Counting the bound states of the well e^(−√r)/r

In the continuum in three dimensions, H = −∇² + V(r) (ħ = 1, mass ½), with V(r) = −200e^(−√r)/r. For E = 0, −10 and −100, limit the number N(ℓ) of levels below E with angular momentum ℓ, and the total Σ(2ℓ + 1)N(ℓ).

Limits and their constants are rounded outwards to the digits shown (lower ones down, upper ones up), before being turned into whole counts. The tables' limits and the percentages come from the printed numbers.

In t = ln r, N(ℓ) counts the levels of −d²/dt² − q below −λ², where λ = ℓ + ½ and q = r²(E − V). At E = 0, q = 200r e^(−√r), which peaks at r ≈ 4.0. As q ≤ 108.27 ≤ 10.5², only ℓ ≤ 9 can count (Hardy). Each nodal interval needs its own share of ∫q₊^p dt, where q₊ = max(q, 0) (Bargmann for p = 1, otherwise Glaser–Martin–Grosse–Thirring):
∫q₊ dt = 400, times 1/2, gives N ≤ 200.0/λ
∫q₊² dt = 30000, times 3/16, gives N ≤ 5625/λ³
∫q₊⁴ dt = 246093750, times 945/8192, gives N ≤ 28390000/λ⁷
∫√q₊ dt = 40√2 ≈ 56.569, times 2/π, gives N ≤ 36.02, as V is monotonic (Calogero–Cohn)
Solvable wells in t, with y ∝ r^b, give both limits. Morse's c + A(2y − y²) has ⌈(√A − √(λ² − c))/|b| − ½⌉ levels. Pöschl and Teller's c + Ay/(1 + y)² has ⌈(√(A + b²/4) − 2√(λ² − c))/b − ½⌉ levels. A negative count means none. Interval arithmetic proves:
(a) Aimed at ℓ = 6, y = (r/4.3)^(1/4) allows q ≥ −199.45 + 300(2y − y²), so N ≥ ⌈68.782 − 4√(λ² + 199.45)⌉.
(b) Aimed at ℓ = 0, y = √(r/6.5) allows q ≥ −8.06 + 95(2y − y²), so N ≥ ⌈18.993 − 2√(λ² + 8.06)⌉.
(c) Aimed at ℓ = 6, y = (r/3.5)^(5/4) allows q ≤ 21.32 + 380y/(1 + y)², so N ≤ ⌈15.103 − 8√(λ² − 21.32)/5⌉ for λ² > 21.32.
(d) Aimed at ℓ = 0, y = r/2.7 allows q ≤ 0.01 + 520y/(1 + y)², so N ≤ ⌈22.309 − 2√(λ² − 0.01)⌉.
The table has the three integral limits that depend on λ, which are to be rounded down, and the lettered ones, which are to be rounded up. Then come the range that all the limits prove, Calogero and Cohn's included, and the true N from a validated node count.
ℓ | p=1 | p=2 | p=4 | (a) | (b) | (c) | (d) | proved | N
0 | 400 | 45000 | 3640000000 | 12.25 | 13.22 | none | 21.33 | 14–22 | 17
1 | 133.4 | 1670 | 1670000 | 11.97 | 12.57 | none | 19.32 | 13–20 | 16
2 | 80.0 | 360 | 46600 | 11.41 | 11.42 | none | 17.32 | 12–18 | 14
3 | 57.2 | 132 | 4420 | 10.58 | 9.97 | none | 15.32 | 11–16 | 13
4 | 44.5 | 61.8 | 760 | 9.49 | 8.35 | none | 13.32 | 10–14 | 11
5 | 36.4 | 33.9 | 187 | 8.15 | 6.61 | 10.33 | 11.32 | 9–11 | 9
6 | 30.8 | 20.5 | 57.92 | 6.59 | 4.80 | 7.79 | 9.32 | 7–8 | 8
7 | 26.7 | 13.4 | 21.3 | 4.81 | 2.95 | 5.65 | 7.32 | 5–6 | 6
8 | 23.6 | 9.16 | 8.86 | 2.84 | 1.06 | 3.69 | 5.32 | 3–4 | 4
9 | 21.1 | 6.57 | 4.07 | 0.69 | −0.84 | 1.82 | 3.32 | 1–2 | 2
The total, 724, is bracketed by 14 + 39 + 60 + 77 + 90 + 99 + 91 + 75 + 51 + 19 = 615 and 22 + 60 + 90 + 112 + 126 + 121 + 104 + 90 + 68 + 38 = 831. For ℓ ≤ 9, Bargmann alone allows 3960, and all the integrals 1930. Numerically, as λ rises from ½, N drops at λ ≈ 1.162, 1.836, 2.479, 3.099, 3.701, 4.287, 4.861, 5.423, 5.977, 6.521, 7.058, 7.589, 8.113, 8.631, 9.144, 9.653 and 10.157. These have Σλ ≈ 99.691 and Σλ³ ≈ 5624.9, which are 50% and 99.998% of their Lieb–Thirring limits, 200.0 and 5625.

At E = −10, q = 10r(20e^(−√r) − r), which peaks at r ≈ 1.3 and vanishes at 3.27. As q ≤ 66.27 ≤ 8.5², only ℓ ≤ 7 can count. The integrals are about 162.39, 7335.6, 2.2360×10⁷ and 30.251, so N ≤ 81.20/λ, 1376/λ³, 2580000/λ⁷ and 19.26.
(a) Aimed at ℓ = 0, y = r/1.3 allows q ≥ 66(2y − y²), so N ≥ ⌈7.624 − λ⌉.
(b) Aimed at ℓ = 0, y = (r/1.4)^(3/4) allows q ≤ 67(2y − y²), so N ≤ ⌈10.414 − 4λ/3⌉.
ℓ | p=1 | p=2 | p=4 | (a) | (b) | proved | N
0 | 162.4 | 11100 | 331000000 | 7.12 | 9.75 | 8–10 | 9
1 | 54.2 | 408 | 152000 | 6.12 | 8.42 | 7–9 | 8
2 | 32.5 | 88.1 | 4230 | 5.12 | 7.09 | 6–8 | 7
3 | 23.2 | 32.1 | 401 | 4.12 | 5.75 | 5–6 | 6
4 | 18.1 | 15.2 | 69.1 | 3.12 | 4.42 | 4–5 | 5
5 | 14.8 | 8.28 | 16.95 | 2.12 | 3.09 | 3–4 | 3
6 | 12.5 | 5.02 | 5.27 | 1.12 | 1.75 | 2 | 2
7 | 10.9 | 3.27 | 1.94 | 0.12 | 0.42 | 1 | 1
The total, 229, is bracketed by 8 + 21 + 30 + 35 + 36 + 33 + 26 + 15 = 204 and 10 + 27 + 40 + 42 + 45 + 44 + 26 + 15 = 249.

At E = −100, q = 100r(2e^(−√r) − r), which peaks at r ≈ 0.38 and vanishes at 0.812. As q ≤ 26.6 ≤ 5.5², only ℓ ≤ 4 can count. The integrals are about 58.202, 1039.9, 506110 and 17.483, so N ≤ 29.11/λ, 195.0/λ³, 58390/λ⁷ and 11.14.
(a) Aimed at ℓ = 0, y = r/0.38 allows q ≥ 26(2y − y²), so N ≥ ⌈4.599 − λ⌉.
(b) Aimed at ℓ = 3, y = (r/0.38)^(3/4) allows q ≤ 0.6 + 26(2y − y²), so N ≤ ⌈6.299 − 4√(λ² − 0.6)/3⌉ for λ² > 0.6.
(c) Aimed at ℓ = 0, y = (r/0.35)^(3/4) allows q ≤ 27(2y − y²), so N ≤ ⌈6.429 − 4λ/3⌉.
ℓ | p=1 | p=2 | p=4 | (a) | (b) | (c) | proved | N
0 | 58.3 | 1560 | 7480000 | 4.09 | none | 5.77 | 5–6 | 5
1 | 19.5 | 57.8 | 3420 | 3.09 | 4.59 | 4.43 | 4–5 | 4
2 | 11.7 | 12.5 | 95.7 | 2.09 | 3.13 | 3.10 | 3–4 | 3
3 | 8.32 | 4.55 | 9.08 | 1.09 | 1.75 | 1.77 | 2 | 2
4 | 6.47 | 2.14 | 1.57 | 0.09 | 0.39 | 0.43 | 1 | 1
The total, 55, is bracketed by 5 + 12 + 15 + 14 + 9 = 55 and 6 + 15 + 20 + 14 + 9 = 64.